How much frustration a ferromagnet on the frustrated bilayer square-octagon lattice survives, J = (−1, −1, −1, J₄, −1)

Spins 1/2 sit on the infinite frustrated bilayer square-octagon lattice. Its 2D cell has eight sites (A1 to A8), and A5(0,−1) is A5 shifted by (0,−1) cells. Each cell's 28 bonds form five symmetry classes:
class 1, J₁ = −1: A1–A2, A1–A8, A2–A5, A3–A4, A3–A7, A4–A6, A5–A8, A6–A7 (in a layer, making squares)
class 2, J₂ = −1: A1–A5(0,−1), A2–A8(−1,0), A3–A6(−1,0), A4–A7(0,1) (in a layer, making dimers)
class 3, J₃ = −1: A1–A7, A2–A3, A4–A5, A6–A8 (rungs, making dimers)
class 4, J₄ > 0: A1–A3, A1–A6, A2–A4, A2–A7, A3–A5, A4–A8, A5–A6, A7–A8 (diagonals between the layers, making squares)
class 5, J₅ = −1: A1–A4(0,−1), A2–A6(−1,0), A3–A8(−1,0), A5–A7(0,1) (diagonals between the layers, making dimers)
H = Σ J Sᵢ·Sⱼ counts each bond once, with ħ = 1. Bound J₄*, the largest J₄ at which the fully polarized state is a ground state.

Bounds are rounded outwards (lower ones down, upper ones up). Gaps and percentages come from the printed bounds.

Let p₁, p₂, p₃, p₄, p₅ average the singlet projector Π = 1/4 − S·S by class. A cell's energy exceeds the polarized state's by 8p₁ + 4p₂ + 4p₃ − 8J₄p₄ + 4p₅. Three spins obey aΠ₁₂ + bΠ₂₃ ≥ Π₁₃/(1/a + 1/b) for a, b > 0, like conductances in series. The path A1–A7–A3 spans a class-4 bond. Sharing each ferromagnetic coupling among that path's symmetry copies gives 1 to its one class-1 bond and 1/2 to its one class-3 bond. So J₄* ≥ 1/(1 + 2) = 1/3.

To test magnons of long wavelength, tilt the spins by small angles proportional to u = 0, 0, 0, 0, 0, 1, 0, 1 on A1, A2, A3, A4, A5, A6, A7, A8, growing by 1 and 0 per cell along the axes. A bond's Π is then proportional to (Δu)², and by class Σ(Δu)² is 4 × 1² = 4, 0, 0, 4 × 1² = 4 and 0. So J₄* ≤ 4/4 = 1.

Each of these optimized states lies below the polarized one for J₄ over its entry, by interval arithmetic.
state | J₄* ≤
two magnons over 3000 nearby relative positions, with Bloch phases (0°, 0°) per cell | 0.767
three magnons over 9000 nearby relative positions, with Bloch phases (0°, 0°) per cell | 0.789
four magnons over 12000 nearby relative positions, with Bloch phases (0°, 0°) per cell | 0.750
one 16-site cluster, repeated by (1,0) (0,2), with p₄ = 0.39 | 0.758
one 16-site cluster joined by three 4-site gates, repeated by (1,1) (1,−1), with p₄ = 0.68 | 0.733

Spread the coefficients of 8p₁ + 4p₂ + 4p₃ − 8J₄p₄ + 4p₅ over a cluster to make an operator W, perhaps with added terms whose weights cancel over equivalent places. If W ≥ 0, then summing its symmetry copies shows that no state lies below the polarized one, so J₄* ≥ J₄. Here are six of 50 clusters tried with tuned weights, each the best trade-off of bound and simplicity in its size range, except V, picked as a weaker contrast:
I, a tetrahedron with two of its eight neighbours: A1, A7, A4(0,−1), A5(0,−1), A2(0,−1), A3(0,−1)
II, a class-3 bond with its six neighbours: A1, A7, A4(0,−1), A5(0,−1), A2, A3, A6, A8
III, a tetrahedron with seven of its eight neighbours: A1, A2, A3, A7, A4, A5, A6, A8, A4(0,−1), A5(0,−1), A6(−1,0)
IV, a tetrahedron with its eight neighbours: A1, A2, A3, A7, A4, A5, A6, A8, A4(0,−1), A5(0,−1), A6(−1,0), A8(−1,0)
V, a tetrahedron with its eight neighbours: A1, A7, A4(0,−1), A5(0,−1), A2, A3, A6, A8, A2(0,−1), A3(0,−1), A6(0,−1), A8(0,−1)
VI, a class-4 bond with its ten neighbours and two further sites: A1, A3, A2, A7, A4, A8, A5, A6, A4(0,−1), A8(−1,0), A5(0,−1), A6(−1,0), A1(−1,0), A3(0,−1)
The table has the best J₄ at which a search by Newton's method certified each, to 0.001, with the number of free weights in brackets.
cluster | sites | equal weights | tuned weights | added pair terms | added four-site terms | gap relative to 0.733 | seconds
I | 6 | 0.438 | 0.530 (2) | none free | none free | 28% | 0.3
II | 8 | 0.503 | 0.616 (2) | none free | none free | 16% | 1
III | 11 | 0.480 | 0.645 (22) | 0.651 (42) | not run | 11% | 17
IV | 12 | 0.446 | 0.657 (6) | 0.657 (8) | not run | 10% | 4
V | 12 | 0.630 | 0.631 (1) | none free | not run | 14% | 1
VI | 14 | 0.511 | 0.660 (14) | 0.660 (28) | not run | 10% | 31

At J₄ = 0.65, number the sites of IV from 1 to 12 and share out these weights evenly:
Π, class 1, total 8: 4.3 over 1–2, 3–4; 3.8 over 1–8, 2–6, 3–5, 4–7; −0.1 over 5–7, 6–8
Π, class 2, total 4: 4 over 1–10, 2–12, 3–11, 4–9
Π, class 3, total 4: 4 over 1–4, 2–3; 0.8 over 5–6, 7–8; −0.8 over 9–10, 11–12
Π, class 4, total −5.2: −2.9 over 1–3, 2–4; −2.5 over 1–7, 2–5, 3–6, 4–8; 0.2 over 5–8, 6–7
Π, class 5, total 4: 4 over 1–9, 2–11, 3–12, 4–10
Interval Cholesky factorization proves W ≥ 0.014 outside the polarized multiplet, where it vanishes, so J₄* ≥ 0.65. The table's 0.657 comes from a separate certificate at that J₄, with the weights tuned to seven decimals.

The best lower bound is the table's entry for VI with tuned weights, whose certificate isn't printed. So 0.660 ≤ J₄* ≤ 0.733. Cluster VI closes 82% of the distance from 1/3 to 0.733. The softest single magnon found would put the threshold at 1.000, which the state of one 16-site cluster joined by three 4-site gates proves too high by at least 0.267.